24 spin-polarized electrons on Haldane's sphere at 2l = 36 with V₁ repulsion

N = 24 spin-polarized electrons share the 37 orbitals of one Landau level on a sphere, a finite shell with l = 18. That is one flux quantum below the value 2l = (5/3) N − 3 of the Read–Rezayi ν = 3/5 state. With n_m the number of pairs of angular momentum 2l − m (m odd), and Haldane's pseudopotentials V_m as coefficients,
H = n₁.
Bound the ground-state energy E.

Bounds are rounded outwards (lower ones down, upper ones up), and the certificate's constant down. Gaps come from the printed numbers.

The 18 numbers n_m ≥ 0 sum to 276. Spread evenly over the pair states they give 29.42, the mean energy of all 3.6×10⁹ states. The occupations 1001111111000001111111111000001111110 of the L_z orbitals give E ≤ 24.44. An unrestricted determinant (0.4 s) gives E ≤ 23.34. Gaps to the best upper bound are given as shares of the 6.08 gained below that mean.

Minimizing ⟨H⟩ over mean n_m, under conditions that every state obeys, bounds E from below. The rank-k density multipole has the square G_k = 24 + 2 Σ R_k(m) n_m ≥ 0, where the 6j symbol in R_k(m) = 37(−1)^m{18 18 36−m; 18 18 k} makes it a polynomial in x = (36 − m)(37 − m)/684 − 1: R₁ = x, R₂ = (684 x² + x − 228)/455. The 13 holes form h_m = n_m − (11/37) w_m ≥ 0 pairs in a channel of w_m states, so n₁ ≥ 781/37, n₃ ≥ 737/37, n₅ ≥ 693/37 and so on.
The G_k with k ≤ 4 leave the bound at the trivial 0.
With G₁, …, G₅ alone, the minimum 6.75 has n₁ ≈ 6.75, n₃ ≈ 78.43, n₁₁ ≈ 86.03, n₁₃ ≈ 32.80, n₂₃ ≈ 10.95 and n₂₅ ≈ 61.05, where R₅ ≈ −0.295, −0.279, −0.081, −0.298, 0.407, 0.396 and G₁ = G₂ = G₃ = G₄ = G₅ = 0. Dually, with rounded multipliers, every V_m ≥ 0.1409 + 0.4711 R₁ + 0.6864 R₂ + 0.7530 R₃ + 0.5161 R₄ + 0.2529 R₅, and Σ R_k n_m ≥ −12, so E ≥ 276·0.1409 − 12·2.6795 ≥ 6.73.
With G₁, …, G₆ alone, the minimum 11.42 has n₁ ≈ 11.4296, n₃ ≈ 66.35, n₉ ≈ 47.43, n₁₁ ≈ 55.93, n₁₉ ≈ 6.21, n₂₁ ≈ 73.27 and n₃₅ ≈ 15.38, where R₆ ≈ −0.426, 0.018, −0.231, −0.307, 0.277, 0.049, 0.939 and G₁ = G₂ = G₃ = G₄ = G₅ = G₆ = 0. Dually, again with rounded multipliers, every V_m ≥ 0.1748 + 0.5117 R₁ + 0.7198 R₂ + 0.7602 R₃ + 0.6009 R₄ + 0.3504 R₅ + 0.1283 R₆, so E ≥ 276·0.1748 − 12·3.0713 ≥ 11.38.
With G₁, …, G₈ alone, the minimum 12.18 has n₁ ≈ 12.18, n₃ ≈ 64.05, n₉ ≈ 67.71, n₁₁ ≈ 25.98, n₁₇ ≈ 11.16, n₁₉ ≈ 62.41, n₂₇ ≈ 4.02 and n₂₉ ≈ 28.50, where R₇ ≈ −0.460, 0.265, −0.235, 0.081, −0.079, −0.301, 0.416, 0.297 and G₁ = G₂ = G₃ = G₄ = G₅ = G₆ = G₇ = 0.
With G₁, …, G₁₀ alone, the minimum 12.22 has n₁ ≈ 12.228, n₃ ≈ 63.88, n₉ ≈ 70.20, n₁₁ ≈ 21.20, n₁₇ ≈ 28.42, n₁₉ ≈ 41.36, n₂₅ ≈ 6.71, n₂₇ ≈ 25.35 and n₃₅ ≈ 6.65, where R₁₀ ≈ −0.251, 0.026, −0.036, −0.249, 0.014, −0.266, 0.307, 0.005, 0.839 and G₁ = G₂ = G₃ = G₄ = G₅ = G₆ = G₇ = G₁₀ = 0.
Each row gives the bound, and the multipole that its minimum violates most, both from unrounded n_m.
conditions | E ≥ | gap | worst multipole | time
G_k, k ≤ 4 | 0.00 | 384% | G₅ = −151 | 2 ms
G_k, k ≤ 5 | 6.75 | 273% | G₆ = −93 | 3 ms
G_k, k ≤ 6 | 11.42 | 196% | G₁₅ = −67 | 4 ms
G_k, k ≤ 8 | 12.18 | 184% | G₁₀ = −50 | 6 ms
G_k, k ≤ 10 | 12.22 | 183% | G₁₁ = −68 | 7 ms
G_k, k ≤ 12 | 12.62 | 176% | G₁₃ = −60 | 20 ms
G_k, k ≤ 16 | 14.33 | 148% | G₁₇ = −38 | 30 ms
G_k, k ≤ 20 | 15.32 | 132% | G₃₄ = −2.8 | 30 ms
G_k, k ≤ 28 | 15.33 | 132% | G₃₄ = −2.8 | 50 ms
G_k, k ≤ 36 | 15.35 | 131% | all ≥ 0 | 80 ms
all G_k, holes | 21.10 | 37% | all ≥ 0 | 2 s

A rounded certificate for the full linear program subtracts
h₁
from H, leaving the constant 21.10810 and pair energies ≥ 0.00000. So E ≥ 0 + 21.10810 ≥ 21.10. The best trial state's excess of 2.24 over that sits, by unrounded values, in h₁ (100%).

For cubic O, O†O + OO† has no three-body part, so it constrains the n_m too. Its positivity for O = a†a†a† (T1: 49 blocks up to 6×6, 0.1 s) leaves the bound as it is. Adding O = a†a†a (T2: 53 blocks up to 18×18, 0.3 s) leaves the bound as it is. In all, 21.10 ≤ E ≤ 23.34.

The mean n_m for m ≤ 19 at each optimum, and the structure factor from all the unrounded n_m (uncertified):
m | x | spread evenly | linear program | best trial
1 | 0.84 | 29.42 | 21.11 | 23.34
3 | 0.64 | 27.77 | 43.02 | 29.48
5 | 0.45 | 26.11 | 20.29 | 29.74
7 | 0.27 | 24.45 | 17.54 | 24.50
9 | 0.11 | 22.79 | 25.04 | 20.87
11 | −0.05 | 21.14 | 27.14 | 19.98
13 | −0.19 | 19.48 | 14.54 | 20.07
15 | −0.32 | 17.82 | 14.39 | 19.38
17 | −0.44 | 16.16 | 11.59 | 17.56
19 | −0.55 | 14.50 | 17.50 | 15.14
G_k/24 for k = 1, …, 12, linear program: 0, 0.57, 0, 0, 0, 0.72, 0.18, 2.20, 0.80, 0.16, 0.39, 0.
Best trial: 0.03, 0.09, 0.16, 0.23, 0.34, 0.89, 0.69, 0.49, 0.47, 0.48, 0.46, 0.43.

Adding ⟨H⟩ ≤ 23.34 and extremizing each quantity proves that every ground state has 24.97 ≤ ⟨n₃⟩ ≤ 38.44, 2.59 ≤ ⟨G₆⟩ ≤ 38.64 and G₁ ≤ 16.3. As L(L + 1) = 342 G₁, its angular momentum is L ≤ 74, out of a possible 156.